Building Bazley's bound for ¹A₁, ³B₂ and ¹B₂ in Li₃⁷⁺ (isosceles triangle with apex angle 120°, R = 0.8 bohr)

Two electrons move in the continuum around fixed nuclei: Li(1) and Li(3) are each a distance R from Li(2), at an angle of 120°, where R = 0.8. In atomic units Ĥ = h₁ + h₂ + 1/r₁₂, with h = −∇²/2 − 3/r_Li(1) − 3/r_Li(2) − 3/r_Li(3). Energies omit the nuclear repulsion, 2·9/0.8 + 9/1.3856 ≈ 28.995. The point group is C2v, with Li(1) at (0, 0.69, −0.13), Li(2) at (0, 0, 0.27) and Li(3) at (0, −0.69, −0.13). In each of the sectors ¹A₁ (totally symmetric), ³B₂ (transforming like y) and ¹B₂, the levels are E₀ ≤ E₁ ≤ …, with each multiplet counted once. Which configurations carry the lower bound on E₀?

Bounds are rounded outwards (lower ones down, upper ones up). Gaps and percentages come from the printed numbers.

The states of h below −1.96 are counted by the eigenvalues above 1 of its Birman–Schwinger kernel. Expanding that in 1950 Sturmians, with a bound on the rest, shows that eigenvalue number 30 is at most 0.982, so there are only 29: 12×a₁ + 7×b₂ + 7×b₁ + 3×a₂. Gaussian orbitals |i⟩ approximate those, and 5×a₁ + 3×b₂ + 3×b₁ + a₂ more, marked °, allow for correlation. Bounds on their residuals prove h ≥ Σ eᵢ|i⟩⟨i| − 1.96(1 − P), where P projects on all 41. These are the main ones used below, with their radius about the centre of charge, their mean inverse distance from each kind of centre (which shows where they sit) and their e:

orbital | √⟨r²⟩ | ⟨1/r_Li(1)⟩ | ⟨1/r_Li(2)⟩ | e
1a₁ | 0.587 | 1.54 | 2.71 | −12.540
1b₂ | 0.823 | 2.07 | 1.30 | −9.935
2a₁ | 0.836 | 1.64 | 2.08 | −8.193
1b₁ | 0.982 | 1.01 | 1.26 | −6.320
3a₁ | 1.1 | 1.12 | 1.20 | −5.869
4a₁ | 1.4 | 0.90 | 0.92 | −4.904
2b₂ | 1.3 | 0.97 | 1.01 | −4.593
3b₂ | 1.7 | 0.82 | 0.72 | −4.085
7b₂ | 3.0 | 0.47 | 0.44 | −2.310
13a₁° | 1.6 | 1.14 | 1.56 | −1.704
15a₁° | 1.5 | 1.72 | 1.33 | −1.052
10b₂° | 1.8 | 1.55 | 1.00 | −0.592

Without repulsion a configuration has its bare energy, the sum of its e. A state with an electron outside P is only known to lie above −12.540 − 1.96 = −14.500, a ceiling on every bound from these orbitals. Bazley's projection restores part of the repulsion: by Cauchy–Schwarz, 1/r₁₂ is at least the operator that is (Q r₁₂ Q)⁻¹ on a set Q of configurations and 0 elsewhere, so that replacement lowers every level. A bound is set either by an eigenvalue of the matrix inside Q or by something left outside. Q starts from the lowest configuration. Each later step adds the lowest one outside if that holds the bound down, and otherwise the one that gains most at that step. The first few give a certificate: with their bare energies D on a diagonal and a rounded matrix M ≥ Q r₁₂ Q, completing squares in D + M⁻¹ − x leaves as many negative ones as there are eigenvalues below x. That is done with the exact M⁻¹ and shown rounded, without terms under 0.0005, and rounding M and x can leave it a little below the table's row for the same configurations. The conclusions use each table's last row, and not these short certificates.

¹A₁ has 17·18/2 (a₁⊗a₁) + 10·11/2 (b₂⊗b₂) + 10·11/2 (b₁⊗b₁) + 4·5/2 (a₂⊗a₂) = 273 configurations. From above, 256 correlated Gaussians give −23.3995, which leaves 1.6805 to recover from bare (1a₁)².

added to Q | its bare energy | bound set by | E₀ ≥ | recovered
(1a₁)² | −12.540 − 12.540 = −25.080 | Q's matrix | −23.736 | 80.0%
(1b₂)² | −9.935 − 9.935 = −19.870 | Q's matrix | −23.691 | 82.7%
1a₁ 2a₁ | −12.540 − 8.193 = −20.733 | Q's matrix | −23.663 | 84.3%
(2a₁)² | −8.193 − 8.193 = −16.386 | Q's matrix | −23.637 | 85.9%
1a₁ 4a₁ | −12.540 − 4.904 = −17.444 | Q's matrix | −23.621 | 86.8%
1a₁ 3a₁ | −12.540 − 5.869 = −18.409 | Q's matrix | −23.608 | 87.6%
(1b₁)² | −6.320 − 6.320 = −12.640 | Q's matrix | −23.603 | 87.9%
all 273 |  | Q's matrix | −23.490 | 94.6%

For the first three, with x = −23.664:

rows of M | rows of M⁻¹, to four decimals | diagonal of D + M⁻¹ − x
0.744  −0.175  0.164 | 1.4372  0.1888  −0.2211 | 0.0212
−0.175  1.029  −0.259 | 0.1888  1.0779  0.2937 | 4.8719
0.164  −0.259  0.845 | −0.2211  0.2937  1.3164 | 4.2474

The quadratic form is about 4.872(v₂ + 0.039v₁ + 0.060v₃)² + 4.230(v₃ − 0.055v₁)² + 0.0011v₁². Outside Q nothing is below 1a₁ 3a₁ at −18.409, so E₀ ≥ −23.664, against the table's −23.663.

³B₂ has 17·10 (a₁⊗b₂) + 10·4 (b₁⊗a₂) = 210 configurations. From above, 256 correlated Gaussians give −21.4611, which leaves 1.0139 to recover from bare 1a₁ 1b₂.

added to Q | its bare energy | bound set by | E₀ ≥ | recovered
1a₁ 1b₂ | −12.540 − 9.935 = −22.475 | Q's matrix | −21.577 | 88.6%
1b₂ 2a₁ | −9.935 − 8.193 = −18.128 | Q's matrix | −21.554 | 90.8%
1b₂ 3a₁ | −9.935 − 5.869 = −15.804 | Q's matrix | −21.536 | 92.6%
1a₁ 3b₂ | −12.540 − 4.085 = −16.625 | Q's matrix | −21.528 | 93.4%
1a₁ 10b₂° | −12.540 − 0.592 = −13.132 | Q's matrix | −21.524 | 93.8%
1a₁ 7b₂ | −12.540 − 2.310 = −14.850 | Q's matrix | −21.519 | 94.3%
1b₂ 13a₁° | −9.935 − 1.704 = −11.639 | Q's matrix | −21.516 | 94.6%
all 210 |  | Q's matrix | −21.483 | 97.8%

For the first three, with x = −21.538:

rows of M | rows of M⁻¹, to four decimals | diagonal of D + M⁻¹ − x
1.115  −0.212  −0.190 | 0.9458  0.1473  0.1231 | 0.0088
−0.212  1.268  0.112 | 0.1473  0.8175  −0.0479 | 4.2275
−0.190  0.112  1.326 | 0.1231  −0.0479  0.7758 | 6.5098

The quadratic form is about 6.510(v₃ + 0.019v₁ − 0.007v₂)² + 4.227(v₂ + 0.035v₁)² + 0.0013v₁². Outside Q nothing is below 1a₁ 2b₂ at −17.133, so E₀ ≥ −21.538, against the table's −21.536.

¹B₂ has 17·10 (a₁⊗b₂) + 10·4 (b₁⊗a₂) = 210 configurations. From above, 256 correlated Gaussians give −20.8572, which leaves 1.6178 to recover from bare 1a₁ 1b₂.

added to Q | its bare energy | bound set by | E₀ ≥ | recovered
1a₁ 1b₂ | −12.540 − 9.935 = −22.475 | Q's matrix | −21.165 | 81.0%
1b₂ 2a₁ | −9.935 − 8.193 = −18.128 | Q's matrix | −21.130 | 83.1%
1a₁ 3b₂ | −12.540 − 4.085 = −16.625 | Q's matrix | −21.102 | 84.9%
1b₂ 4a₁ | −9.935 − 4.904 = −14.839 | Q's matrix | −21.084 | 86.0%
1a₁ 10b₂° | −12.540 − 0.592 = −13.132 | Q's matrix | −21.066 | 87.1%
1a₁ 7b₂ | −12.540 − 2.310 = −14.850 | Q's matrix | −21.047 | 88.3%
1b₂ 15a₁° | −9.935 − 1.052 = −10.987 | Q's matrix | −21.039 | 88.8%
all 210 |  | Q's matrix | −20.948 | 94.4%

For the first three, with x = −21.103:

rows of M | rows of M⁻¹, to four decimals | diagonal of D + M⁻¹ − x
0.764  −0.155  −0.182 | 1.3900  0.2389  0.1368 | 0.0180
−0.155  0.860  0.073 | 0.2389  1.2081  −0.0260 | 4.1831
−0.182  0.073  1.722 | 0.1368  −0.0260  0.5963 | 5.0743

The quadratic form is about 5.074(v₃ + 0.027v₁ − 0.005v₂)² + 4.183(v₂ + 0.057v₁)² + 0.0005v₁². Outside Q nothing is below 1a₁ 2b₂ at −17.133, so E₀ ≥ −21.103, against the table's −21.102.

Taking out of the full Q every configuration with an orbital of one symmetry lowers the bounds by:

orbitals | ¹A₁ | ³B₂ | ¹B₂
a₁ | 1.590 (to bare (1a₁)²) | 0.992 (to bare 1a₁ 1b₂) | 1.527 (to bare 1a₁ 1b₂)
b₂ | 0.066 | 0.992 (to bare 1a₁ 1b₂) | 1.527 (to bare 1a₁ 1b₂)
b₁ | 0.021 | 0.004 | 0.018
a₂ | 0.002 | 0.004 | 0.018

The full bounds took 26 s. In the vector that attains each (uncertified), the slack comes from the projected repulsion and from replacing h by e. Those two parts reach from the unrounded bound up to that vector's own true energy, and so need not add up to the gap to the Gaussians' upper bound. That gap is also given relative to the ionization energy (the ion's ground energy, from a separate trial function, less this level's upper bound: −12.534 + 23.399 = 10.865 for ¹A₁, −12.534 + 21.461 = 8.927 for ³B₂, −12.534 + 20.857 = 8.323 for ¹B₂).

sector | leading weights | true − projected repulsion | ⟨h₁ + h₂⟩ − bare | gap
¹A₁ | (1a₁)² 0.987, 1a₁ 2a₁ 0.0056, (1b₂)² 0.0038 | 1.6004 − 1.5152 = 0.0852 | 0.0138 | 0.0905 (0.83%)
³B₂ | 1a₁ 1b₂ 0.996, 1b₂ 2a₁ 0.0018, 1b₂ 3a₁ 0.00056 | 0.9832 − 0.9738 = 0.0094 | 0.0131 | 0.0219 (0.25%)
¹B₂ | 1a₁ 1b₂ 0.989, 1b₂ 2a₁ 0.0055, 1a₁ 3b₂ 0.0022 | 1.5489 − 1.4643 = 0.0846 | 0.0154 | 0.0908 (1.1%)